Exactly solvable pieces for the spin-1/2 Heisenberg model on the bilayer square lattice, J = (1/2, −1)

Spins 1/2 sit on the infinite bilayer square lattice. Its 2D cell has two sites (A1, A2), and A1(1,0) is A1 shifted by (1,0) cells. Each cell's five bonds form two symmetry classes:
class 1, J₁ = 1/2: A1–A1(1,0), A1–A1(0,1), A2–A2(1,0), A2–A2(0,1) (in a layer, making separate nets)
class 2, J₂ = −1: A1–A2 (rungs, making dimers)
H = Σ J Sᵢ·Sⱼ counts each bond once, with ħ = 1. Bound the ground-state energy per site, e.

Decimal bounds are rounded outwards (lower ones down, upper ones up). Gaps and percentages come from the printed numbers.

Let cₖ be the mean of ⟨S·S⟩ over class k. The classes have 2 and 1/2 bonds per site, so e = c₁ − (1/2)c₂. An operator inequality on a small piece, averaged over its symmetry copies, constrains c₁ and c₂ in any state. Minimizing e under such constraints gives a lower bound. A piece's sites are numbered as listed, and a sum of spins shares its letter with its quantum number.

Single bonds allow −3/4 ≤ c₁, c₂ ≤ 1/4, so e ≥ −7/8, with the optimum c = (−3/4, 1/4).

Stars.
(a) On the four-arm star {A1, A1(1,0), A1(−1,0), A1(0,1), A1(0,−1)}, K = S₂+S₃+S₄+S₅ and T = S₁+K give S₁·K = (1/2)T(T+1) − (1/2)K(K+1) − 3/8, with minimum −3/2 at (K, T) = (2, 3/2) (next −1 at (1, 1/2), then 0 at (0, 1/2)). Its four bonds of class 1 give 4c₁ ≥ −3/2, which the last optimum's −3 violates.
By c₂ ≤ 1/4 and (a), e = (1/2)(−c₂) + (1/4)(4c₁) ≥ −1/8 − 3/8 = −1/2, now at c = (−3/8, 1/4).

Complete multipartite pieces.
(b) On the square {A1, A1(1,1), A1(1,0), A1(0,1)} (opposite corners first), K = S₁+S₂, L = S₃+S₄ and T = K+L give K·L = (1/2)T(T+1) − (1/2)L(L+1) − (1/2)K(K+1), with minimum −2 at (K, L, T) = (1, 1, 0) (next −1 at (1, 1, 1)). Its four bonds of class 1 give 4c₁ ≥ −2, which the last optimum's −3/2 satisfies.
They gain nothing, as c = (−3/8, 1/4) still satisfies both inequalities kept for these pieces. The other is 2c₁ + 2c₂ ≥ −2, from equal weights on the square {A1, A2(1,0), A2, A1(1,0)} (opposite corners first).

Trial states give upper bounds.
Put the whole cell up, reversing with each step along the first or second axis. Then 4 of 4 and 0 of 1 bonds are antiparallel, so c = (−1/4, 1/4) and e ≤ −3/8 = −0.375.
On each antiparallel bond, with i up and j down, now apply exp(−2iθ SˣᵢSʸⱼ), and write s = sin θ, u = cos θ. These gates commute, and a partner of spin S shortens a site's mean spin by u^(2S). Summing 2S over a site's partners gives m = 4. With g = uᵐ⁻¹, a gated bond's ⟨S·S⟩ is multiplied by gᵢgⱼ + s(gᵢ + gⱼ), and any other's by u^(2S) for each partner that its ends don't share:
  c₁ = −(1/4)u⁶ − (1/2)su³
  c₂ = (1/4)u⁸
At s = 0.18, c ≈ (−0.31214, 0.21914) and e ≤ −0.4217.

Each row keeps the pieces above it, except in the last column. Gaps run from the exact fractions above to the −0.4217 of the gated state, relative to its magnitude.
pieces added | inequalities kept for these pieces (the strongest for each left side) | e ≥ | gap | e ≥ from these and single bonds
single bonds | 4 | −0.8750 | 107% | −0.8750
stars | 5 | −0.5000 | 19% | −0.5000
complete multipartite pieces | 2 | −0.5000 | 19% | −0.6250
The last column also rests on:
  for complete multipartite pieces, e = (1/2)(−c₂) + (1/4)(4c₁) ≥ −1/8 − 1/2 = −5/8
Of the inequalities kept in all rows together, four aren't printed above, as no bound in the table needs them.

So −0.5000 ≤ e ≤ −0.4217. The gated state leaves slack 0.0309 in c₂ ≤ 1/4 and 0.2514 in (a). Multiplied by 1/2 and 1/4, that is 20% and 80% of the gap of 0.0783. With e ≤ −0.4217, single bonds and the lettered inequalities force −0.375 ≤ c₁ ≤ −0.296; c₂ ≥ 0.093. Separable pairs have c₁ ≥ −1/4, so there are entangled bonds in class 1.